Frustrating spins 1 on a 6-site fragment of the square lattice

All 6 sites have spin s = 1. H = Σ J Sᵢ·Sⱼ over 6 bonds:
J = 1 on 1–2, 2–3, 3–4, 3–6
J = −1 on 2–5
J = x on 5–6
As x rises from 0, bound the first point x* at which the ground state's total spin changes.

Bounds are rounded outwards (lower ones down, upper ones up), and the intercepts and slopes of the states' lines are rounded up. Percentages come from the printed bounds.

Write H = A + xB. For x ≤ 0, Lieb–Mattis applies to the sublattices {1,3} and {2,4,5,6}, of spins 2×1 = 2 and 4×1 = 4, so S = 2. Let E be the lowest energy with S = 2, and F that of the other 6 sectors. Certified diagonalization (<0.1 s) gives, at x = 0:
S | multiplets | energy ≥ | slope ⟨B⟩ ≤
0 | 15 | −5.499 | −1.373
1 | 36 | −5.904 | −0.512
2 | 40 | −6.384 | 0.912
3 | 29 | −5.576 | 0.927
4 | 15 | −4.097 | 0.945
5 | 5 | −1.052 | 0.956
The one sector left out has energy ≥ 2.999.

Split B into solvable pieces:
  S₅·S₆ ≥ −1×(1 + 1) = −2
So B ≥ −2. By Weyl, F ≥ −5.904 − 2x while E's state at x = 0 gives E ≤ −6.383 + 0.912x, so x* ≥ 0.479/2.912 ≥ 0.164.

E and F are concave, so they lie above their chords and below their states' lines ⟨A⟩ + x⟨B⟩. The spin holds while one of E's lines is under F's chords, and has changed once one of F's lines is under E's chords. A coarse scan first finds the spin changed at x = 0.5, so start there.
x = 0.5: E ≥ −5.949 with line −6.352 + 0.809x, and F ≥ −6.318 (S = 1) with line −5.825 − 0.985x.
  −6.383 + 0.912x minus F's chord is −0.479 at 0 and 0.391 at 0.5, so x* ≥ 0.5×0.479/0.87 ≥ 0.275.
  −5.825 − 0.985x minus E's chord is 0.559 at 0 and −0.3685 at 0.5, so x* ≤ 0.5×0.559/0.9275 ≤ 0.302.
x = 0.29: E ≥ −6.1251 with line −6.3768 + 0.8682x, and F ≥ −6.1199 (S = 1) with line −5.8613 − 0.891x.
  [0, 0.29] is safe: at worst, at 0.29, −6.125 < −6.120.
  −6.3768 + 0.8682x minus F's chord is −0.005122 at 0.29 and 0.3753 at 0.5, so x* ≥ 0.29 + 0.21×0.005122/0.380422 ≥ 0.2928.
  −5.8613 − 0.891x minus E's chord is 0.00541 at 0.29 and −0.3578 at 0.5, so x* ≤ 0.29 + 0.21×0.00541/0.36321 ≤ 0.2932.

So 0.2928 ≤ x* ≤ 0.2932. The width is 0.14% of the lower end, and Weyl's bound reached 56% of that end. To first order in x, S = 1 would cross at (−5.904 + 6.384)/(0.912 + 0.512) ≈ 0.337. Classical spins start to cant near 0.333. Further diagonalization finds a ground state with S = 1 at x = 0.294 and 0.5; S = 0 at x = 1, 1.5, 2, 3, 5 and 10.